Bounds from concavity in the spinless model with two repulsions on the tetramerized chain at n = 1/2

Spinless fermions move on an infinite one-dimensional lattice with sites A, B, C and D in each cell. Each cell's bonds, with the far end's cell offset in brackets, are of five types:
  α (in tetramers): A–B, C–D, with t = 1, V = 6
  β (in tetramers): B–C, with t = 1, V = 6
  γ (between tetramers): D–A(1), with t = 0.3, V = 1.8
  δ (farther pairs): A–C, B–D, with t = 0, V = 1.5
  ζ (farther pairs): C–A(1), D–B(1), with t = 0, V = 1.5
Each site has four bonds.

  H = Σ_bonds [−t T_ij + V q_i q_j],

with T_ij = c†_i c_j + h.c. and q_i = n_i − ½. There are n = 1/2 fermions per site, or 2 per cell, and e is the ground-state energy per site. Let x = 0.3 be the hopping on the γ bonds. What do energy bounds at other values of x prove about w = ⟨∂H/∂x⟩ per site, in any ground state at x = 0.3?

Bounds on e and w are rounded outwards (lower ones down, upper ones up). Gaps come from the printed numbers.

Here w = −0.25⟨T_ij on γ bonds⟩, averaged over equivalent terms. The ground state at x = 0.3 is a trial state at any other x, so e(x) ≤ e(0.3) + (x − 0.3)w. A lower bound at a larger x therefore limits w from below, and one at a smaller x from above.

Lower bounds come from Anderson's argument. In a symmetry-averaged state equivalent terms have equal means, so one cell of H has the same mean as any cluster operator h with the same total coefficient for each type of term. That mean is at least the lowest level of h over all particle numbers. The equivalent sites are A ~ D and B ~ C. The coefficients are optimized on the sites B0 C0 D0 A1 B1 C1, and then on A0 B0 C0 D0 A1 B1 C1 D1 A2 B2 C2 D2 A3, in 3 s a point. Sites are named by position, so B1 is site B of cell 1. Upper bounds are from matrix-product states of bond dimension up to 28. The gap between the two is given relative to the energy that the upper bound gains over uncorrelated sites, filled at random. These have energy 0.

At x = 0.3, with sites numbered from 1 as listed, the coefficients on six sites round to
  h = −2(T_23 + T_45)/2 − (T_12 + T_56)/2 − 0.3 T_34 + 12(q_2 q_3 + q_4 q_5)/2 + 6(q_1 q_2 + q_5 q_6)/2 + 1.8 q_3 q_4 + 3(q_1 q_3 + q_4 q_6)/2 + 3(q_2 q_4 + q_3 q_5)/2.
With 0, 1, 2, … fermions the lowest levels are about 6.45, −0.07, −5.314, −5.267, −5.314, −0.07, 6.45. The proved minimum gives e ≥ −5.3142/4 ≥ −1.3286.

At x = 0.6, the coefficients on six sites round to
  h = −2(T_23 + T_45)/2 − (T_12 + T_56)/2 − 0.6 T_34 + 12(q_2 q_3 + q_4 q_5)/2 + 6(q_1 q_2 + q_5 q_6)/2 + 1.8 q_3 q_4 + 3(q_1 q_3 + q_4 q_6)/2 + 3(q_2 q_4 + q_3 q_5)/2.
The levels are about 6.45, −0.26, −5.328, −5.316, −5.328, −0.26, 6.45. The proved minimum gives e ≥ −5.3282/4 ≥ −1.3321.

The table's other lower bounds, including all those on 13 sites, come from separate certificates that are not shown. Unless stated otherwise, what follows uses the better lower bound in each row.
x | lower bound, 6 sites | lower bound, 13 sites | upper bound | gap
0 | −1.3274 | −1.3185 | – | –
0.075 | −1.3275 | −1.3186 | – | –
0.15 | −1.3277 | −1.3190 | −1.3188 | 0.015%
0.225 | −1.3281 | −1.3195 | – | –
0.3 | −1.3286 | −1.3203 | −1.3201 | 0.015%
0.45 | −1.3301 | −1.3225 | – | –
0.6 | −1.3321 | −1.3255 | −1.3253 | 0.015%
0.9 | −1.3472 | −1.3346 | – | –
1.2 | −1.3714 | −1.3477 | – | –

The chords from x = 0.3 are:
  to 0: w ≤ (−1.3201 + 1.3185)/0.3 ≤ −0.005
  to 0.075: w ≤ (−1.3201 + 1.3186)/0.225 ≤ −0.006
  to 0.15: w ≤ (−1.3201 + 1.3190)/0.15 ≤ −0.007
  to 0.225: w ≤ (−1.3201 + 1.3195)/0.075 ≤ −0.008
  to 0.45: w ≥ (−1.3225 + 1.3201)/0.15 ≥ −0.016
  to 0.6: w ≥ (−1.3255 + 1.3201)/0.3 ≥ −0.018
  to 0.9: w ≥ (−1.3346 + 1.3201)/0.6 ≥ −0.025
  to 1.2: w ≥ (−1.3477 + 1.3201)/0.9 ≥ −0.031
So −0.016 ≤ w ≤ −0.008, from x = 0.45 and 0.225. The trial state has −0.012 (uncertified). With six sites the range is −0.040 to 0.025.

At x = 0.15 the best chords go to 0.225 and 0.075: w ≥ (−1.3195 + 1.3188)/0.075 ≥ −0.010 and w ≤ (−1.3188 + 1.3186)/0.075 ≤ −0.002, against −0.006 in the trial state.
At x = 0.6 the best chords go to 0.9 and 0.45: w ≥ (−1.3346 + 1.3253)/0.3 ≥ −0.031 and w ≤ (−1.3253 + 1.3225)/0.15 ≤ −0.018, against −0.024 in the trial state.
Thus w falls by at least 0.008 from x = 0.15 to 0.6. Concavity also fills in the table: e(0.375) is at least the average of −1.3203 and −1.3225, so at least −1.3214, and at most −1.3201 + 0.075 × (−0.008) ≤ −1.3207.